One electron on the bare nuclei of C₅H₆O₂ (SMILES OCc1ccoc1)

The 13 nuclei of C₅H₆O₂ are fixed by this idealized Z-matrix, in bohr and degrees:
O1
C2 O1 2.7
C3 C2 2.8 O1 112
C4 C3 2.7 C2 127 O1 55
C5 C4 2.6 C3 107 C2 180
O6 C5 2.55 C4 110 C3 0
C7 O6 2.55 C5 107 C4 0
H8 O1 1.85 C2 106 C3 50
H9 C2 2.05 O1 108 H8 −75
H10 C2 2.05 O1 108 H8 170
H11 C4 2.05 C3 127 C2 0
H12 C5 2.05 C4 134 C3 180
H13 C7 2.05 C3 134 C2 0
One nonrelativistic electron in ℝ³ has H = −½Δ − Σ Zᵢ/rᵢ in atomic units. We enclose the deepest levels of this ion, C₅H₆O₂⁵¹⁺.

Bounds are rounded outwards (lower ones down, upper ones up). Percentages come from the printed numbers.

Near a nucleus Z, the other 12 attract by Φ + U₁ + U₂ + …, where the multipole Uₗ has the angular mean square (Mₗrˡ)²/(2l+1), so M₁ is the field. Its 1s level should be near e = −Z²/2 − Φ. Distances are shown rounded, but all sums use them unrounded.
O1: Φ = 6/2.7 + 6/4.56 + 6/5.85 + 6/8.14 + 8/8.58 + 6/6.77 + 1/1.85 + 2×1/3.86 + 1/5.93 + 1/9.96 + 1/7.83 ≈ 8.573, so e ≈ −40.573. The fields, 0.82 from C2, 0.29 from H8, 0.29 from C3, 0.18 from C4 and 8 more, combine to M₁ = 1.62; M₂ = 0.337 and M₃ = 0.164.
C2: Φ = 8/2.7 + 6/2.8 + 6/4.92 + 6/6.98 + 8/6.99 + 6/4.87 + 1/3.67 + 2×1/2.05 + 1/5.65 + 1/8.98 + 1/5.82 ≈ 11.269, so e ≈ −29.269. The fields, 1.1 from O1, 0.77 from C3, 0.25 from C7, 0.25 from C4 and 8 more, combine to M₁ = 1.30; M₂ = 0.344 and M₃ = 0.290.
C3: Φ = 8/4.56 + 6/2.8 + 6/2.7 + 6/4.26 + 8/4.27 + 6/2.60 + 1/4.70 + 1/4.06 + 1/3.97 + 1/4.26 + 1/6.29 + 1/4.29 ≈ 13.046, so e ≈ −31.046. The fields, 0.89 from C7, 0.82 from C4, 0.77 from C2, 0.44 from O6 and 8 more, combine to M₁ = 0.644; M₂ = 0.658 and M₃ = 0.251.
C4: Φ = 8/5.85 + 6/4.92 + 6/2.7 + 6/2.6 + 8/4.22 + 6/4.18 + 1/5.95 + 1/6.61 + 1/5.54 + 1/2.05 + 1/4.29 + 1/6.22 ≈ 11.827, so e ≈ −29.827. The fields, 0.89 from C5, 0.82 from C3, 0.45 from O6, 0.34 from C7 and 8 more, combine to M₁ = 1.64; M₂ = 0.528 and M₃ = 0.226.
C5: Φ = 8/8.14 + 6/6.98 + 6/4.26 + 6/2.6 + 8/2.55 + 6/4.10 + 1/7.88 + 1/8.29 + 1/7.75 + 1/4.15 + 1/2.05 + 1/5.97 ≈ 11.431, so e ≈ −29.431. The fields, 1.2 from O6, 0.89 from C4, 0.36 from C7, 0.33 from C3 and 8 more, combine to M₁ = 1.92; M₂ = 0.583 and M₃ = 0.291.
O6: Φ = 8/8.58 + 6/6.99 + 6/4.27 + 6/4.22 + 2×6/2.55 + 1/8.15 + 1/7.69 + 1/8.02 + 1/6.19 + 1/3.91 + 1/3.87 ≈ 10.378, so e ≈ −42.378. The fields, 0.92 from C5, 0.92 from C7, 0.34 from C4, 0.33 from C3 and 8 more, combine to M₁ = 2.03; M₂ = 0.483 and M₃ = 0.235.
C7: Φ = 8/6.77 + 6/4.87 + 6/2.60 + 6/4.18 + 6/4.10 + 8/2.55 + 1/6.47 + 1/5.23 + 1/6.10 + 1/6.18 + 1/5.99 + 1/2.05 ≈ 12.080, so e ≈ −30.080. The fields, 1.2 from O6, 0.89 from C3, 0.36 from C5, 0.34 from C4 and 8 more, combine to M₁ = 1.75; M₂ = 0.615 and M₃ = 0.295.

Cutting space into disjoint balls and their exterior, with Neumann conditions, lowers every level. For a nucleus alone in a ball of radius d, the slopes of hydrogen's regular s and p solutions at Zd give floors, in units of Z²: O (d = 0.7) has its first two levels above −0.503×64 and −0.181×64; C (d = 0.9) has its first two levels above −0.504×36 and −0.183×36; H (d = 0.5) has no level under −3.056. In C3's ball the others attract by at most Σ Z/(distance − 0.9) ≈ 8/3.66 + 6/1.9 + 6/1.8 + 6/3.36 + 8/3.37 + 6/1.70 + 1/3.80 + 1/3.16 + 1/3.07 + 1/3.36 + 1/5.39 + 1/3.39, which rounds up to 18.1. The exterior's potential is harmonic, so it is lowest on some ball's surface. For each ball, here are that attraction, the floors under its first two levels, and the floor under the potential on its surface.
ball | others | first | second | surface
O1 | 10.5 | −42.7 | −22.1 | −22.0
C2 | 15.6 | −33.8 | −22.2 | −22.3
C3 | 18.1 | −36.3 | −24.7 | −24.8
C4 | 16.2 | −34.4 | −22.8 | −22.9
C5 | 16.0 | −34.2 | −22.6 | −22.7
O6 | 13.1 | −45.3 | −24.7 | −24.6
C7 | 16.9 | −35.1 | −23.5 | −23.6
H8 (the worst H) | 14.1 | −17.2 | – | −16.1
So at most 7 levels lie under ρ = −24.8, set by C3's surface, and the ground energy is at least −45.3, against −1352 for the united atom.

With that count, Temple's lower bound lies about σ²/(−24.8 − e) under the energy of a trial function with variance σ². A plain 1s has σ² ≈ M₁²/Z² + 9M₂²/2Z⁴ + 45M₃²/Z⁶. The factor 1 + Σ Uₗ(1/(lZ²) + r/((l+1)Z)), over l ≤ L, cancels those multipoles and gains about 9M₁²/4Z⁴ + 15M₂²/2Z⁶ + 525M₃²/8Z⁸.
O1: σ² ≈ 1.62²/64 + 0.337²/910 + 0.164²/5825 ≈ 0.041, and with every remainder bounded it is at most 0.042, costing 0.042/15.8 = 0.0027. Polarizing gains 0.0014 + 3.2×10⁻⁶ + 1.1×10⁻⁷, and leaves σ² ≤ 0.00020, 2.3×10⁻⁵, 1.7×10⁻⁵ for L = 1, 2, 3.
C2: σ² ≈ 1.30²/36 + 0.344²/288 + 0.290²/1037 ≈ 0.047, and with every remainder bounded it is at most 0.048, costing 0.048/4.47 = 0.011. Polarizing gains 0.0029 + 1.9×10⁻⁵ + 3.3×10⁻⁶, and leaves σ² ≤ 0.00064, 0.00020, 9.0×10⁻⁵ for L = 1, 2, 3.
C3: σ² ≈ 0.644²/36 + 0.658²/288 + 0.251²/1037 ≈ 0.013, and with every remainder bounded it is at most 0.014, costing 0.014/6.25 = 0.0022. Polarizing gains 0.00072 + 7.0×10⁻⁵ + 2.5×10⁻⁶, and leaves σ² ≤ 0.0017, 8.1×10⁻⁵, 1.6×10⁻⁵ for L = 1, 2, 3.
C4: σ² ≈ 1.64²/36 + 0.528²/288 + 0.226²/1037 ≈ 0.076, and with every remainder bounded it is at most 0.076, costing 0.076/5.03 = 0.015. Polarizing gains 0.0047 + 4.5×10⁻⁵ + 2.0×10⁻⁶, and leaves σ² ≤ 0.0015, 0.00026, 0.00020 for L = 1, 2, 3.
C5: σ² ≈ 1.92²/36 + 0.583²/288 + 0.291²/1037 ≈ 0.10, and with every remainder bounded it is at most 0.11, costing 0.11/4.63 = 0.024. Polarizing gains 0.0064 + 5.5×10⁻⁵ + 3.3×10⁻⁶, and leaves σ² ≤ 0.0021, 0.00047, 0.00036 for L = 1, 2, 3.
O6: σ² ≈ 2.03²/64 + 0.483²/910 + 0.235²/5825 ≈ 0.065, and with every remainder bounded it is at most 0.065, costing 0.065/17.6 = 0.0037. Polarizing gains 0.0023 + 6.7×10⁻⁶ + 2.2×10⁻⁷, and leaves σ² ≤ 0.00036, 5.0×10⁻⁵, 3.8×10⁻⁵ for L = 1, 2, 3.
C7: σ² ≈ 1.75²/36 + 0.615²/288 + 0.295²/1037 ≈ 0.086, and with every remainder bounded it is at most 0.087, costing 0.087/5.28 = 0.016. Polarizing gains 0.0053 + 6.1×10⁻⁵ + 3.4×10⁻⁶, and leaves σ² ≤ 0.0020, 0.00038, 0.00026 for L = 1, 2, 3.

Lehmann's method treats the 7 functions together: if (H−λ)(H−ρ) is negative on the span of m of them, m levels lie between λ and ρ. Terms between sites are bounded by Cauchy–Schwarz. This and Ritz's upper bounds take 1.1 s of interval arithmetic. The table has each level's enclosure without polarization, its widths before rounding as L grows, and the best enclosure.
level | near | L=0 | widths at L=1, 2, 3 | best | width/Φ
1 | O6 | [−42.3821, −42.3784] | 2×10⁻⁵, 3×10⁻⁶, 2×10⁻⁶ | [−42.380672, −42.380669] | 3×10⁻⁵%
2 | O1 | [−40.5758, −40.5731] | 1×10⁻⁵, 1×10⁻⁶, 9×10⁻⁷ | [−40.5746060, −40.5746050] | 1×10⁻⁵%
3 | C3 | [−31.0485, −31.0463] | 0.0003, 1×10⁻⁵, 3×10⁻⁶ | [−31.047146, −31.047142] | 3×10⁻⁵%
4 | C7 | [−30.097, −30.080] | 0.0004, 7×10⁻⁵, 4×10⁻⁵ | [−30.08548, −30.08543] | 0.0004%
5 | C4 | [−29.843, −29.827] | 0.0003, 5×10⁻⁵, 4×10⁻⁵ | [−29.83188, −29.83184] | 0.0003%
6 | C5 | [−29.454, −29.430] | 0.0004, 0.0001, 7×10⁻⁵ | [−29.43745, −29.43737] | 0.0007%
7 | C2 | [−29.280, −29.268] | 0.0001, 4×10⁻⁵, 2×10⁻⁵ | [−29.27161, −29.27158] | 0.0003%

The O levels spread over at least 1.80, from O6 up to O1. The C levels spread over at least 1.77, from C3 up to C2. To more digits C5's e is in [−29.4308767, −29.4308766], so level 6 lies between 0.00649 and 0.00658 below it. The balls' −45.3 was 6.9% too low.